Matching powers in a factorization for a linear rotor in an axial field

(a) A linear rotor has H = L² + V with V = cos θ − (19/4) cos²θ − 3 cos³θ − 9 cos⁴θ, in units of its rotational constant. E₀ is its lowest energy with L_z = 1. Choose the factorization so as to cancel as much of V as possible. Does it give E₀ exactly?
(b) As in (a), with V = 6 cos θ − (27/2) cos²θ − 18 cos³θ − 9 cos⁴θ.

Bounds are rounded outwards (lower ones down, upper ones up). Gaps and percentages come from the rounded numbers as printed.

(a) Writing ψ = f(θ) sin θ e^(iϕ) turns H into −∇² + V on f, where ∇²f = f″ + 3f′ cot θ, with weight sin³θ, and V gains the constant 2. With c = cos θ ∈ [−1, 1] and the constant 2 included, V = −9c⁴ − 3c³ − 19c²/4 + c + 2.

For real W(θ), integrating ‖f′ + Wf‖² by parts gives H = A†A + U, with A = d/dθ + W and U = V + div W − W², where div W = W′ + 3W cot θ. As A†A ≥ 0, E₀ ≥ inf U, and a number lies under U if the difference can be written with no negative term. Take W = (ac + b) sin θ, and cancel the coefficients in U of
  c⁴: a² − 9 = 0, take a = 3
  c³: 2ab − 3 = 6b − 3 = 0, so b = 1/2

With W = (3c + 1/2) sin θ,
  div W = 15c² + 2c − 3 and W² = −9c⁴ − 3c³ + 35c²/4 + 3c + 1/4
  U = 3c²/2 − 5/4
  U + 5/4 = 3c²/2 ≥ 0
so E₀ ≥ −5/4 = −1.25, though not with equality, as U isn't constant.

It pays to cancel less. For W = (3c²/8 + 23c/8) sin θ,
  div W = 9c³/4 + 115c²/8 − 3c/4 − 23/8 and W² = −9c⁶/64 − 69c⁵/32 − 65c⁴/8 + 69c³/32 + 529c²/64
  U = 9c⁶/64 + 69c⁵/32 − 7c⁴/8 − 93c³/32 + 87c²/64 + c/4 − 7/8
  U + 15/16 = (c − 5/6)²[(c + 1/12)²[(c + 1)(9c/64 + 285/128) + 399/1024] + (c/1536 + 81/16384)] + (5137/110592 − 241c/9216) ≥ 0
so E₀ ≥ −15/16 > −0.94.

Upper bound. The mean energy of any trial state is at least E₀. Take f = 1 + c/2, so that f′ = −(1/2) sin θ. Averaging over the normalized measure, ⟨cⁿ⁺²⟩/⟨cⁿ⟩ = (n + 1)/(n + 5) and odd moments vanish, so ⟨c²⟩ = 1/5, ⟨c⁴⟩ = 3/35 and ⟨c⁶⟩ = 1/21. Then
  norm = ⟨c²/4 + c + 1⟩ = 1/20 + 1 = 21/20
  kinetic = ⟨−c²/4 + 1/4⟩ = −1/20 + 1/4 = 1/5
  potential = ⟨−9c⁶/4 − 39c⁵/4 − 211c⁴/16 − 15c³/2 − 13c²/4 + 3c + 2⟩ = −3/28 − 633/560 − 13/20 + 2 = 9/80
and E₀ ≤ (1/5 + 9/80)/(21/20) = 25/84 < 0.30.

A more flexible state does better. Take f = 1 + 2c², so that f′ = −4c sin θ. With ⟨c⁸⟩ = 1/33 as well,
  norm = ⟨4c⁴ + 4c² + 1⟩ = 12/35 + 4/5 + 1 = 15/7
  kinetic = ⟨−16c⁴ + 16c²⟩ = −48/35 + 16/5 = 64/35
  potential = ⟨−36c⁸ − 12c⁷ − 55c⁶ − 8c⁵ − 20c⁴ + c³ + 13c²/4 + c + 2⟩ = −12/11 − 55/21 − 12/7 + 13/20 + 2 = −1831/660
and E₀ ≤ (64/35 − 1831/660)/(15/7) = −4369/9900 < −0.44.

So −0.94 ≤ E₀ ≤ −0.44, a gap of 3.3% of the height above the bottom of the well (15.1). Numerically (uncertified) E₀ ≈ −0.638. On the same scale the lower bounds −1.25 and −0.94 miss it by 4.1% and 2.0%, and the upper bounds 0.30 and −0.44 by 6.2% and 1.3%.

(b) With c = cos θ ∈ [−1, 1] and the constant 2 included, V = −9c⁴ − 18c³ − 27c²/2 + 6c + 2.

Take W = (ac + b) sin θ, and cancel the coefficients in U of
  c⁴: a² − 9 = 0, take a = 3
  c³: 2ab − 18 = 6b − 18 = 0, so b = 3

With W = (3c + 3) sin θ,
  div W = 15c² + 12c − 3 and W² = −9c⁴ − 18c³ + 18c + 9
  U = 3c²/2 − 10
  U + 10 = 3c²/2 ≥ 0
so E₀ ≥ −10, though not with equality, as U isn't constant.

It pays to cancel less. For W = (49c/16 + 45/16) sin θ,
  div W = 245c²/16 + 45c/4 − 49/16 and W² = −2401c⁴/256 − 2205c³/128 + 47c²/32 + 2205c/128 + 2025/256
  U = 97c⁴/256 − 99c³/128 + 11c²/32 + 3c/128 − 2297/256
  U + 9 = (1 − c)[(c + 1/12)²(703/1536 − 97c/256) + (5345/221184 − 281c/12288)] ≥ 0
so E₀ ≥ −9.

Upper bound. Take f = 1 + 3c, so that f′ = −3 sin θ. Averaging over the normalized measure, ⟨cⁿ⁺²⟩/⟨cⁿ⟩ = (n + 1)/(n + 5) and odd moments vanish, so ⟨c²⟩ = 1/5, ⟨c⁴⟩ = 3/35 and ⟨c⁶⟩ = 1/21. Then
  norm = ⟨9c² + 6c + 1⟩ = 9/5 + 1 = 14/5
  kinetic = ⟨−9c² + 9⟩ = −9/5 + 9 = 36/5
  potential = ⟨−81c⁶ − 216c⁵ − 477c⁴/2 − 45c³ + 81c²/2 + 18c + 2⟩ = −27/7 − 1431/70 + 81/10 + 2 = −71/5
and E₀ ≤ (36/5 − 71/5)/(14/5) = −5/2 = −2.5.

So −9.0 ≤ E₀ ≤ −2.5, a gap of 25% of the height above the bottom of the well (25.5). Numerically (uncertified) E₀ ≈ −8.98. On the same scale the lower bounds −10.0 and −9.0 miss it by 4.0% and 0.078%, and the upper by 25%.